A gap from dropping squares of the density: 5 electrons in 5 orbitals of BC at 1.75 Å

BC, with its nuclei 1.75 Å apart along z. We keep 5 electrons in 5 localized ROHF/cc-pVDZ orbitals of the quartet, and freeze the other 6. Filled in the mean field: 1 = σ(B–C). Half filled: 2 = σ′(B–C), 3 = px(C), 4 = py(C). Empty: 5 = σ*(B–C).
H = Σ h_pq E_pq + ½ Σ (pq|rs) (E_pq E_rs − δ_qr E_ps), where E_pq = a†_p↑ a_q↑ + a†_p↓ a_q↓. It is defined by these rounded integrals, in millihartree, with h_pq = h_qp and (pq|rs) = (qp|rs) = (rs|pq). Any others are small, and are set to zero.
h11 = −2665, h22 = −2196, h33 = −2197, h44 = −2197, h55 = −1655, h12 = 67, h15 = 319, h25 = 228
(11|11) = 567, (11|22) = 475, (11|33) = 500, (11|44) = 500, (11|55) = 493, (22|22) = 514, (22|33) = 451, (22|44) = 451, (22|55) = 420, (33|33) = 505, (33|44) = 458, (33|55) = 418, (44|44) = 505, (44|55) = 418, (55|55) = 515
(12|12) = 91, (13|13) = 89, (14|14) = 89, (15|15) = 86, (23|23) = 31, (24|24) = 31, (25|25) = 72, (34|34) = 24, (35|35) = 21, (45|45) = 21
(11|12) = 29, (11|15) = −99, (11|25) = −51, (22|12) = −50, (22|15) = −47, (22|25) = −74, (33|12) = −23, (33|15) = −87, (33|25) = −60, (44|12) = −23, (44|15) = −87, (44|25) = −60, (55|12) = 66, (55|15) = −40, (55|25) = 7
(12|15) = 2, (12|25) = 47, (13|23) = −24, (13|35) = −25, (14|24) = −24, (14|45) = −25, (15|25) = 52, (23|35) = 1, (24|45) = 1

The aim is a proved window on the lowest quartet level of one symmetry, with a gap that comes from an operator below H whose levels can be written down. The exact low levels and their states were computed first, by diagonalization. No proof relies on them, but they were used to pose the problem, and help to choose the symmetry, where to start, which bounds to try or keep and when to stop. A ket such as |uuudu⟩ is the normalized, spin-adapted configuration with those occupations n1, n2, …, where u and d are single electrons that raise and lower the running spin by ½ (Condon–Shortley phases, creators in orbital order). Numbers are shown rounded, so 0.00 need not be exactly zero, and bounds are rounded outwards. Any number whose inputs aren't all shown comes from unrounded values, and a list of the lowest or largest may stop within a tie.

Setting up
Every term of H conserves the parity of n3 and of n4. E₁ ≤ E₂ ≤ … are the levels of H on the 10 quartet configurations of 5 electrons with n3 odd and n4 odd.
Measure energies from ⟨2uuu0|H|2uuu0⟩ = −7398. The mean field of |2uuu0⟩, F_pq = h_pq + Σ_r n_r [(pq|rr) − ½(pr|rq)], has F11 = −757.5, F22 = −209, F33 = −152, F44 = −152, F55 = 444, F12 = 49 and F25 = −34, with the rest at most 0.5 in size.
The lowest diagonal energies:
  |2uuu0⟩ at 0
  ⟨u2uu0|H|u2uu0⟩ = F22 − F11 + ½(22|22) − (11|22) + ½(12|12) − ½(13|13) − ½(14|14) + ½(23|23) + ½(24|24) = −209 + 757.5 + ½·514 − 475 + ½·91 − ½·89 − ½·89 + ½·31 + ½·31 = 318 (σ → σ′)
  ⟨20uuu|H|20uuu⟩ = F55 − F22 + ½(22|22) − (22|55) + ½(23|23) + ½(24|24) + ½(25|25) − ½(35|35) − ½(45|45) = 444 + 209 + ½·514 − 420 + ½·31 + ½·31 + ½·72 − ½·21 − ½·21 = 536 (σ′ → σ*)
  |uuudu⟩ at 740, |uuuud⟩ at 767, |uuduu⟩ at 773

A trial state for E₁
Let ψ be the normalized lowest state in a trial space of selected configurations, with the mean μ (an upper bound), the residual r = (H − μ)ψ and the variance σ² = |r|². Select |2uuu0⟩. Then μ = 0.0 and σ² = 13600. Adding a configuration f, with residual r and Δ = H_ff − μ, should lower μ by the second-order gain √(Δ²/4 + r²) − Δ/2 ≈ r²/Δ. Each addition cancels its share of σ², but brings new residuals.
Candidates to add:
  |uuduu⟩ (σ → σ*): r = −40, Δ = 773, gain 2.1, share 12%
  |uduuu⟩: r = 32, Δ = 898, gain 1.1, share 7.5%
  |u0uu2⟩ (σ σ′ → σ*²): r = −52, Δ = 1330, gain 2.0, share 20%
  |0uuu2⟩ (σ² → σ*²): r = 86, Δ = 1685, gain 4.4, share 54%
Add |uuduu⟩, |u0uu2⟩ and |0uuu2⟩, the best three of these for μ. Then μ = −9.0996 and σ² = 2220. If the first level is E and the second is at least β > μ, then ⟨(H − E)(H − β)⟩ ≥ 0 gives Temple's bound E ≥ μ − σ²/(β − μ), whose last term is the loss.

Dropping every square
For any occupations ν, put ρ_pp = n_p − ν_p and, for p < q, ρ_pq = E_pq + E_qp. With a and b running over these pairs, H = c + Σ u_a ρ_a + W, where W = ½ Σ (a|b) ρ_a ρ_b and u_pq = h_pq + Σ_r [ν_r (pq|rr) − ½(pr|rq)]. Any part of W with a positive definite matrix is a sum of squares and can be dropped, as in Onsager's argument.
Take ν from |2uuu0⟩, so that u_pq = F_pq + ½ Σ_r (ν_r − 1)(pr|rq):
  u11 = −757.5 + ½(567 − 86) = −517
  u22 = −209 + ½(91 − 72) = −199.5
  u33 = −152 + ½(89 − 21) = −118
  u44 = −152 + ½(89 − 21) = −118
  u55 = 444 + ½(86 − 515) = 229.5
  u15 = 0.5 + ½(−99 + 40) = −29
  u12 = 37.5, u25 = −36.5
There W has the mean ½ Σ (pq|pq)⟨ρ_pq²⟩ = ½·91 + ½·89 + ½·89 + 86 + ½·72 + ½·21 + ½·21 = 277.5, so c = −277.5. The matrix (a|b) is positive definite, by an exact check, so W ≥ 0. That leaves the one-electron operator 1192 + Σ u_pq E_pq. Rotating the orbitals within each symmetry to diagonalize u turns its diagonal into −522.2, −198.8, −118.0, −118.0 and 234.0. The lowest fillings in this sector:
  21110, one quartet: 1192 − 2·522.18 − 198.78 − 118.0 − 118.0 = −287.1
  12110, one quartet: −287.1 + 522.2 − 198.8 = 36.3
  20111, one quartet: −287.13 + 198.8 + 233.96 = 145.6
So E₁ ≥ −288 and E₂ ≥ 36. With β = 36, E₁ ≥ −9.0996 − 2220/45.1 = −59.

Keeping the Coulomb terms
For a diagonal bound, keep back C = ½κ Σ (pp|qq) ρ_pp ρ_qq − ½η Σ ρ_pp² from W, and borrow ½ε ρ_pq² for each p < q, with ε large enough that the rest is positive definite given Σ ρ_pp = 0. Since ρ_pq is at most m = 2 − |n_p + n_q − 2| in size, H is at least the diagonal B = c + Σ u_pp ρ_pp + C − Σ |u_pq| m − ½ε Σ m². Scan 21 pairs of κ and η. With β for level 2 of B, these rows have the best pair and some others:
  κ = 0 and η = 0: ε = 0, β = −99.5
  κ = 0.5 and η = 0: ε = 96, β = −1633
  κ = 0.8 and η = 0: ε = 423.5, β = −8169
  κ = 1 and η = 5: ε = 2364.5, β = −46984
  κ = 1 and η = 10: ε = 1114.5, β = −21989
  κ = 1 and η = 20: ε = 490.5, β = −9519
  κ = 1 and η = 40: ε = 179.5, β = −3319
With κ = 0 and η = 0, an exact check allows ε = 0, and B is lowest in this sector for these occupations:
  21110, one quartet: −277.5 + 0 + 0 − 132 + 0 = −409.5
  12110, one quartet: −277.5 + 317.5 + 0 − 139.5 + 0 = −99.5
  20111, one quartet: −277.5 + 429 + 0 − 140.5 + 0 = 11
So E₁ ≥ −410 and E₂ ≥ −100. With β = −100, which isn't above μ, there's no bound yet.

Giving the squares back to the lowest configurations
On |2uuu0⟩, |u2uu0⟩ and |20uuu⟩, B is −409.5, −99.5 and 11, whereas H_ff is 0, 318 and 536. On the rest, B ≥ 262. Of three such sets of lowest configurations that were tried, this one best combines a wide gap with a small matrix.
Let i and j run over a model space, and on the span of the other configurations let H be at least a diagonal matrix with entries b_f > e. Completing the square in their amplitudes folds them into the effective Hamiltonian M_ij = H_ij − Σ_f H_if H_fj/(b_f − e) (Löwdin's partitioning). As H − e has no more negative eigenvalues than M − e, and M falls as e rises, level k is at least the lesser of e and M's k-th eigenvalue.
Fold into |2uuu0⟩, |u2uu0⟩ and |20uuu⟩, with b_f = B_f and e = 160. This e is a round value near the best one, which was found numerically. The largest terms:
  |uuuud⟩: couplings 1.1, −19, −58; H_ff = 767, b_f − e = 103
  |uuduu⟩: couplings −40, −8.6, 18; H_ff = 773, b_f − e = 103
  |uduuu⟩: couplings 32, 16, 161; H_ff = 898, b_f − e = 103
  |u0uu2⟩: couplings −52, 72, −6; H_ff = 1330, b_f − e = 598.5
  |02uuu⟩: couplings −2, 54, 91; H_ff = 1209, b_f − e = 486
Then:
  M11 = 0 − 40²/103 − 32²/103 − 86²/923.5 − … = −46
  M22 = 318 − 72²/598.5 − 54²/486 − 19²/103 − … = 293
  M33 = 536 − 161²/103 − 58²/103 − 91²/486 − … = 229
  M23 = −47 − 16·161/103 − 19·58/103 − 54·91/486 + … = −90
  M13 = 2 − 32·161/103 + 40·18/103 + 29·13/103 + … = −37
M's lower triangle:
  |2uuu0⟩: −46
  |u2uu0⟩: 1, 293
  |20uuu⟩: −37, −90.4, 229
Its eigenvalues are −51, 169 and 358. So E₂ ≥ 160. With β = 160, E₁ ≥ −9.0996 − 2220/169 = −22.3.
Keeping squares within bonds was also tried, but no square gains enough to keep.

Improving the trial state for E₁
Candidates to add:
  |u2uu0⟩: r = 0.0438·72 + 0.0549·52 − 0.051·8.6 = 5.57, Δ = 327, gain 0.095, share 1%
  |uuuud⟩: r = 0.055·68 + 0.044·67 + 0.051·53 + 0.996·1.1 = 10.5, Δ = 776, gain 0.14, share 5%
  |uuudu⟩: r = −0.996·28.6 + 0.051·48 + 0.044·18 − 0.055·11 = −25.85, Δ = 749, gain 0.89, share 30%
  |uduuu⟩: r = 0.996·31.82 + 0.055·74.2 + 0.0511·71 − 0.0438·46.7 = 37.4, Δ = 907, gain 1.5, share 63%
Add |uuudu⟩ and |uduuu⟩, the best two of these for the window. Then μ = −11.69 and σ² = 194. So E₁ ≥ −11.688 − 194/172 = −12.82. From here, aim for a window of at most 0.5 on E₁.
Candidates to add:
  |u2uu0⟩: r = 4.575, Δ = 329.7, gain 0.0635, share 11%
  |uuuud⟩: r = 11.5, Δ = 779, gain 0.17, share 68%
  |02uuu⟩: r = −5.2, Δ = 1221, gain 0.022, share 14%
Add |uuuud⟩, the best one of these for the window. Then μ = −11.86 and σ² = 69.6. So E₁ ≥ −11.86 − 69.6/172 = −12.27. Instead, |u2uu0⟩ gives μ = −11.75, σ² = 185, E₁ ≥ −12.83; |02uuu⟩ gives μ = −11.71, σ² = 172, E₁ ≥ −12.72.

Result
So E₁ lies in [−12.27, −11.86], a window of 0.41. Diagonalization gives E₁ = −11.981 and E₂ = 286 (computed).
Temple's loss with each β, for the states with σ² = 2220 and 69.6:
  no squares kept, β = 36: 49 and 1.5
  Coulomb terms, β = −100: no bound
  folding, β = 160: 13 and 0.40
  the exact E₂, β = 286: 7.5 and 0.23

A second case: 5 electrons in a doublet, with the same Hamiltonian

The aim is a proved window on the lowest doublet level of one symmetry, with a gap that comes from an operator below H whose levels can be written down. Again the exact levels and states were used to pose the problem, and help to choose the symmetry, where to start, which bounds to try or keep and when to stop.

Setting up
Every term of H conserves the parity of n3 and of n4. E₁ ≤ E₂ ≤ … are the levels of H on the 18 doublet configurations of 5 electrons with n3 even and n4 odd.
Measure energies from ⟨220u0|H|220u0⟩ = 2h11 + 2h22 + h44 + (11|11) + (22|22) + 4(11|22) + 2(11|44) + 2(22|44) − 2(12|12) − (14|14) − (24|24) = −2·2665 − 2·2196 − 2197 + 567 + 514 + 4·475 + 2·500 + 2·451 − 2·91 − 89 − 31 = −7338. The mean field of |220u0⟩ has F11 = −783.5, F22 = −387.5, F33 = 31, F44 = −162.5, F55 = 420.5, F12 = 35 and F25 = −10.5, with the rest at most 4.5 in size.
The lowest diagonal energies:
  |220u0⟩ at 0
  ⟨202u0|H|202u0⟩ = 2F33 − 2F22 + (22|22) + (33|33) − 4(22|33) + 2(23|23) = 2·31 + 2·387.5 + 514 + 505 − 4·451 + 2·31 = 114 (σ′² → px(C)²)
  |uu2d0⟩ at 460
  ⟨2u0du|H|2u0du⟩ = F55 − F22 − (22|55) + 1.5(24|24) + ½(25|25) = 420.5 + 387.5 − 420 + 1.5·31 + ½·72 = 470.5 (σ′ → σ*)
  ⟨2u0ud|H|2u0ud⟩ = F55 − F22 − (22|55) − ½(24|24) + 1.5(25|25) + (45|45) = 420.5 + 387.5 − 420 − ½·31 + 1.5·72 + 21 = 501.5

A trial state for E₁
Select |220u0⟩. Then μ = 0.0 and σ² = 29200.
Candidates to add:
  |202u0⟩: r = 31, Δ = 114, gain 7.9, share 3%
  |200u2⟩ (σ′² → σ*²): r = 72, Δ = 1109, gain 4.7, share 18%
  |u20du⟩: r = −29.7, Δ = 887.5, gain 0.99, share 3%
  |ud2u0⟩: r = 34, Δ = 522, gain 2.2, share 4%
  |ud0u2⟩ (σ σ′ → σ*²): r = −74, Δ = 1425, gain 3.8, share 19%
  |022u0⟩ (σ² → px(C)²): r = 89, Δ = 879, gain 8.9, share 27%
  |020u2⟩ (σ² → σ*²): r = 86, Δ = 1690, gain 4.4, share 25%
Add all but |u20du⟩ and |ud2u0⟩, the best five of these for μ. Then μ = −26.3 and σ² = 2840. Choosing by share gives μ = −25.7, σ² = 2280.

Dropping every square
Take ν from |220u0⟩, so that u_pq = F_pq + ½ Σ_r (ν_r − 1)(pr|rq):
  u11 = −783.5 + ½(567 + 91 − 89 − 86) = −542
  u22 = −387.5 + ½(91 + 514 − 31 − 72) = −136.5
  u33 = 31 + ½(89 + 31 − 505 − 21) = −172
  u44 = −162.5 + ½(89 + 31 − 24 − 21) = −125
  u55 = 420.5 + ½(86 + 72 − 21 − 515) = 231.5
  u12 = 35 + ½(29 − 50 + 24 − 52) = 10.5
  u25 = −10.5 + ½(2 − 74 − 1 − 7) = −50.5
  u15 = 11
There W has the mean ½ Σ (pq|pq)⟨ρ_pq²⟩ = 89 + ½·89 + 86 + 31 + ½·31 + 72 + ½·24 + ½·21 = 360.5, so c = −360.5. The matrix (a|b) is positive definite, by an exact check, so W ≥ 0. That leaves the one-electron operator 1121.5 + Σ u_pq E_pq. Rotating the orbitals within each symmetry to diagonalize u turns its diagonal into −542.5, −143.0, −172.0, −125.0 and 238.4. The lowest fillings in this sector:
  20210, one doublet: 1121.5 − 2·542.47 − 2·172.0 − 125.0 = −432.4
  22010, one doublet: −432.4 − 2·142.95 + 2·172.0 = −374.3
  11210, two doublets: −432.4 + 542.5 − 143.0 = −32.9
So E₁ ≥ −433 and E₂ ≥ −375. With β = −375, which isn't above μ, there's no bound yet.

Keeping the Coulomb terms
Scan 21 pairs of κ and η. With β for level 2 of B, these rows have the best pair and some others:
  κ = 0 and η = 0: ε = 0, β = −474.5
  κ = 0.5 and η = 0: ε = 96, β = −1317.5
  κ = 0.8 and η = 0: ε = 423.5, β = −4698
  κ = 1 and η = 5: ε = 2364.5, β = −26035
  κ = 1 and η = 10: ε = 1114.5, β = −12290
  κ = 1 and η = 20: ε = 490.5, β = −5440.5
  κ = 1 and η = 40: ε = 179.5, β = −2195.5
With κ = 0 and η = 0, an exact check allows ε = 0, and B is lowest in this sector for these occupations:
  22010, one doublet: −360.5 + 0 + 0 − 123 + 0 = −483.5
  20210, one doublet: −360.5 − 71 + 0 − 43 + 0 = −474.5
  21011, two doublets: −360.5 + 368 + 0 − 122.5 + 0 = −115
So E₁ ≥ −484 and E₂ ≥ −475. With β = −475, which isn't above μ, there's no bound yet.

Giving the squares back to the lowest configurations
On |220u0⟩, |202u0⟩, |2u0ud⟩, |2u0du⟩, |uu2d0⟩ and |ud2u0⟩, B is −483.5, −474.5, −115, −115, −108.5 and −108.5, whereas H_ff is 0, 114, 501.5, 470.5, 460 and 522. On the rest, B ≥ 253. Of four such sets of lowest configurations that were tried, this one best combines a wide gap with a small matrix.
Fold into |220u0⟩, |202u0⟩, |2u0ud⟩, |2u0du⟩, |uu2d0⟩ and |ud2u0⟩, with b_f = B_f and e = 40. This e is a round value near the best one, which was found numerically. The largest terms:
  |200u2⟩: couplings 72, 21, −86, −51, 0, 0; H_ff = 1109, b_f − e = 213.5
  |u20du⟩: couplings −30, 0, 45, −111, 0.87, 0.50; H_ff = 887.5, b_f − e = 290
  |uu0d2⟩: couplings 0, 0, 60.5, −61, 21, 0; H_ff = 1363, b_f − e = 658.5
  |022u0⟩: couplings 89, 91, 0, 0, −29, −23; H_ff = 879, b_f − e = 217.5
  |0u2ud⟩: couplings 0, −2.4, 89, 0, 30.5, −72; H_ff = 1283.5, b_f − e = 585
  |0u2du⟩: couplings 0, −1.4, 0, 89, −9.5, −66.5; H_ff = 1252.5, b_f − e = 585
  |002u2⟩: couplings 0, 86, 0, 0, 0, 74; H_ff = 1794, b_f − e = 952.5
Then:
  M11 = 0 − 89²/217.5 − 72²/213.5 − 74²/658.5 − … = −79
  M22 = 114 − 91²/217.5 − 86²/952.5 − 24²/219 − … = 62
  M33 = 501.5 − 86²/213.5 − 89²/585 − 45²/290 − … = 437
  M44 = 470.5 − 111²/290 − 89²/585 − 51²/213.5 − … = 385
  M12 = 31 − 89·91/217.5 − 72·21/213.5 = −13
M's lower triangle:
  |220u0⟩: −79
  |202u0⟩: −13, 62
  |2u0ud⟩: 44, 5, 437
  |2u0du⟩: 9, 7, 47, 385
  |uu2d0⟩: 12, 43, −19, 25, 453.5
  |ud2u0⟩: 46, 92, −10, −1, 50, 497
Its lowest eigenvalues are −90, 45, 348, 430 and 468. So E₂ ≥ 40. With β = 40, E₁ ≥ −26.3 − 2840/66.3 = −70.
Keeping squares within bonds was also tried, and gives β = −466.5 (computed), so it isn't used.

Improving the trial state for E₁
Candidates to add:
  |2u0ud⟩: r = 0.979·12 + 0.069·86 − 0.065·20 + 0.15·1.2 + … = 16.65, Δ = 528, gain 0.525, share 10%
  |2u0du⟩: r = 0.979·8.5 + 0.069·51 − 0.065·36.5 + 0.15·0.71 + … = 9.5, Δ = 497, gain 0.18, share 3%
  |u20ud⟩: r = 0.979·9.8 + 0.049·93 − 0.069·58 + 0.065·39 + … = 10.3, Δ = 843, gain 0.13, share 4%
  |u20du⟩: r = −0.979·30 − 0.069·33 + 0.065·23.5 − 0.080·18 + … = −30, Δ = 914, gain 1.0, share 32%
  |ud2u0⟩: r = 0.979·33.94 − 0.1544·89.1 + 0.080·22.6 + 0.065·21 = 22.6, Δ = 548, gain 0.93, share 18%
  |002u2⟩: r = −0.15·86 − 0.069·89 − 0.080·72 − 0.065·34 + … = −28.8, Δ = 1820, gain 0.46, share 29%
Add all but |2u0du⟩ and |u20ud⟩, the best four of these for the window. Then μ = −29.65 and σ² = 277. So E₁ ≥ −29.653 − 277.4/69.7 = −33.64. From here, aim for a window of at most 1 on E₁.
The largest |r| are 12 on |u20ud⟩, 8.0 on |u02du⟩ and 4.8 on |0u2ud⟩. This step's goal is to bring the window on E₁ below 0.92. Of the cuts on |r| that were tried (10, 5 and 3), take the highest that meets the goal. Add all above 5, and then any whose new residuals are above it, which takes the trial space from 10 to 13 configurations. Then μ = −29.92 and σ² = 32.5. So E₁ ≥ −29.917 − 32.5/69.9 = −30.39.

Result
So E₁ lies in [−30.39, −29.91], a window of 0.48. Diagonalization gives E₁ = −29.978 and E₂ = 80 (computed).
Temple's loss with each β, for the states with σ² = 2840 and 32.5:
  no squares kept, β = −375: no bound
  Coulomb terms, β = −475: no bound
  folding, β = 40: 43 and 0.465
  the exact E₂, β = 80: 27 and 0.30